Temple's bound by hand for the lowest S level of charges −1, −1, +4 with masses 4, 1, ∞

Particles 1, 2 and 3 have charges −1, −1, +4 and masses 4, 1, ∞, and move in continuous space. With ħ = 1,
H = p₁²/8 + p₂²/2 − 4/r₁ − 4/r₂ + 1/r₁₂,
where r₁ and r₂ are measured from particle 3.
The S sector has L = 0 and even parity. Its continuum starts at E∞ = −32, the 1s energy of the pair (1, 3). Enclose its lowest level E₁ with a single exponential, relative to the binding energy B = E∞ − E₁.

Bounds are rounded outwards (lower ones down, upper ones up). Gaps and the final percentages come from the printed numbers.

The next level. Removing the positive term 1/r₁₂ lowers the first levels to −40 (1s1s), −34 (1s2s) and −296/9 (1s3s). On 1s1s and 1s2s, r₁₂ has the matrix D ≈ [0.3898, −0.1367; −0.1367, 1.504], and by Cauchy–Schwarz 1/r₁₂ is at least the operator that is D⁻¹ on them and 0 elsewhere (Bazley's projection). Adding D⁻¹ to their energies gives [−37.350, 0.241; 0.241, −33.313], with eigenvalues −37.364 and −33.299. 1s3s and the higher states stay put, so, rounding down, E₂ ≥ −33.3. With no level in between, (H − E₁)(H + 33.3) ≥ 0, which is Temple's E₁ ≥ ⟨H⟩ − σ²/(−33.3 − ⟨H⟩) for a state with ⟨H⟩ < −33.3 and variance σ².

An uncorrelated function. Take φ = exp(−16r₁ − 3.2r₂), with θᵢ the angle at particle i:
Hφ/φ = −37.12 − 0.8/r₂ + 1/r₁₂.
Here ⟨1/r₂⟩ = 3.2 and ⟨1/r₁₂⟩ = 82/27, so ⟨H⟩ ≈ −37.12000 − 2.56000 + 3.03704 = −36.64296, which rounds up to −36.642. Also ⟨1/r₁₂²⟩ = 208/9 − (100/27) ln(5) ≈ 17.15, ⟨1/r₂²⟩ = 20.48 and ⟨1/(r₂r₁₂)⟩ = 704/45. The covariances of 1/r₂ and 1/r₁₂ are
[10.24, 5.926; 5.926, 7.926].
Weighted by the coefficients in Hφ/φ, the diagonal gives 6.554 + 7.926 and the cross terms −9.482, so σ² ≈ 5.00. Subtracting 5.00/3.342 gives −38.14 ≤ E₁ ≤ −36.642.

A correlated function. Take φ = exp(−16r₁ − 3.8r₂ + 0.5r₁₂):
Hφ/φ = −39.37625 − 0.2/r₂ + 0.375/r₁₂ + 2 cos θ₁ + 1.9 cos θ₂.
Here ⟨1/r₂⟩ ≈ 3.327, ⟨1/r₁₂⟩ ≈ 3.096, ⟨cos θ₁⟩ ≈ 0.2247 and ⟨cos θ₂⟩ ≈ 0.9463, so ⟨H⟩ ≈ −39.3763 − 0.6654 + 1.1610 + 0.4494 + 1.7980 = −36.6333, which rounds up to −36.633. The covariances of 1/r₂, 1/r₁₂, cos θ₁ and cos θ₂ are
[11.3, 6.18, 0.386, −0.260; 6.18, 8.00, −0.0494, −0.208; 0.386, −0.0494, 0.319, −0.0130; −0.260, −0.208, −0.0130, 0.0206].
Weighted by the coefficients in Hφ/φ, the diagonal gives 0.452 + 1.125 + 1.276 + 0.074 and the cross terms −1.508, so σ² ≈ 1.419. Subtracting 1.419/3.333 gives −37.059 ≤ E₁ ≤ −36.633.

For scale, a separate calculation with 91 Hylleraas terms gives −36.66646 ≤ E₁ ≤ −36.66616, whose upper end gives B ≈ 4.67. These are several choices of exp(−αr₁ − βr₂ + γr₁₂), some tuned on a coarse grid:
choice | α, β, γ | E₁ ≤ | σ² | E₁ ≥ | gap/B
hydrogenic | 16, 4, 0 | −36.288 | 11.45 | −40.12 | 0.82
tuned for ⟨H⟩ at γ = 0 | 16, 3.2, 0 | −36.642 | 5.00 | −38.14 | 0.32
tuned for Temple at γ = 0 | 16, 3.2, 0 | −36.642 | 5.00 | −38.14 | 0.32
tuned for ⟨H⟩ | 16, 3.4, 0.25 | −36.657 | 2.2864 | −37.339 | 0.15
tuned for Temple | 16, 3.8, 0.5 | −36.633 | 1.419 | −37.059 | 0.091
exact cusps | 16, 4, 0.8 | −36.605 | 3.187 | −37.570 | 0.21

One more term, ψ = (1 + t f) exp(−16r₁ − 3.8r₂ + 0.5r₁₂), with t chosen for the lower bound:
f | t | E₁ ≤ | σ² | E₁ ≥ | gap/B
r₁₂² | −0.19 | −36.588 | 1.185 | −36.949 | 0.077
r₁r₂ cos θ₃ | 0.63 | −36.646 | 0.696 | −36.855 | 0.045
r₂² | 0.29 | −36.643 | 1.30 | −37.032 | 0.083
The table leaves out f = r₁₂, (r₁ − r₂)², r₁r₂, r₁, r₂ and (r₁₂ − r₂), each of which removes under 3% of the lower bound's error. For f = r₁r₂ cos θ₃, in Lehmann's form, E₁ ≥ −33.3 + ‖(H + 33.3)ψ‖²/⟨ψ|H + 33.3|ψ⟩ ≈ −33.3 − (12.53 − 2.052t + 1.603t²)/(3.333 + 0.03439t − 0.03640t²), which at t = 0.63 is at least −36.855.

Measured from −36.66616, that function's upper bound is 0.43% of B higher and its lower bound 4.0% lower, against 71% without repulsion. Bazley's small matrix itself gives E₁ ≥ −37.37, which is 15% lower.